Five particles with an exponential well in two dimensions: the lowest level of each permutation symmetry

Five particles of equal mass move in the two-dimensional continuum at zero total momentum, with H = Σpᵢ²/2m + Σv(rᵢⱼ) over 10 pairs and v(r) = −4 exp(−r). Units are ħ = m = 1. Functions of their positions are sorted by Young diagrams, from the symmetric [5] to the antisymmetric [1,1,1,1,1]. Bound the bottom E of the spectrum for each diagram. Which orderings follow?

Bounds and ranges are rounded outwards (lower ends down, upper ends up). Gaps come from the printed numbers.

Pairs. At zero total momentum H is the sum over pairs of ap² + v with a = 2/5 (Hall–Post), so an even pair is above that operator's lowest even level, and an odd pair above its lowest odd one (0 if there is none). These are at least −1.500 and −0.433. On average, even pairs outnumber odd ones by the diagram's content, Σ(column − row).
Stars. H is also half the sum, over each choice of a central particle, of the others moving independently around it in ap² + v with a = 1/4 (Lévy-Leblond). They must fill its levels as if each column of the diagram were one kind of fermion. Let Fₙ be the sum of the lowest n states; labels such as 1p count the levels within a partial wave. A column of length n then contributes [(5 − n)Fₙ + nFₙ₋₁]/2. The lowest states are at or above −1.776 (1s), −0.736 (1p ×2) and −0.352 (2s).
diagram | content | even, odd pairs | pairs: E ≥
[5] | 10 | 10, 0 | −15.00
[4,1] | 5 | 7.5, 2.5 | −12.34
[3,2] | 2 | 6, 4 | −10.74
[3,1,1] | 0 | 5, 5 | −9.67
[2,2,1] | −2 | 4, 6 | −8.60
[2,1,1,1] | −5 | 2.5, 7.5 | −7.00
[1,1,1,1,1] | −10 | 0, 10 | −4.33
Stars beat pairs for none of these; for [1,1,1,1,1] they give 2.5 F₄ ≥ −9.00.

Upper bounds come from one determinant for each column, a product that has exactly that symmetry because the columns fill nested sets of oscillator orbitals, the lowest being exp(−r²/2s), filled in the order x, y, xx, xy, …. With Q quanta, their internal kinetic energy is (Q + 4)/2s, and their potential energy is a sum of Talmi integrals Iₖ, the means of v in the densities r²ᵏ exp(−r²/2s). As v is concave in r², any tangent α + λr² lies above it, and that solvable problem bounds E from the same side (envelope theory). The gap to the best lower bound is relative to the size of the lower bound.
diagram | Q | ⟨V⟩ | s | E ≤ | envelope: E ≤ | gap
[5] | 0 | 10I₀ | 0.324 | −14.72 | −11.78 | 1.9%
[4,1] | 1 | (15/2)I₀ + (5/2)I₁ | 0.39 | −11.76 | −8.55 | 4.7%
[3,2] | 2 | (23/4)I₀ + (7/2)I₁ + (3/4)I₂ | 0.465 | −9.23 | −5.87 | 14%
[3,1,1] | 2 | 5I₀ + 5I₁ | 0.461 | −9.00 | −5.87 | 6.9%
[2,2,1] | 3 | (7/2)I₀ + (11/2)I₁ + I₂ | 0.546 | −6.72 | −3.65 | 22%
[2,1,1,1] | 4 | (19/8)I₀ + (15/2)I₁ − (17/8)I₂ + (9/4)I₃ | 0.651 | −5.01 | −1.83 | 28%
[1,1,1,1,1] | 6 | (79/8)I₁ − (19/4)I₂ + (39/8)I₃ | 0.956 | −1.76 | – | 59%

What follows. The bounds order 19 of the 21 pairs of diagrams, through chains of these steps: [5] is below [4,1]; [4,1] is below [3,2] and [3,1,1]; [3,2] and [3,1,1] are below [2,2,1] and [2,1,1,1]; [2,2,1] and [2,1,1,1] are below [1,1,1,1,1]. The step from [5] to [4,1] costs between 2.38 and 3.24.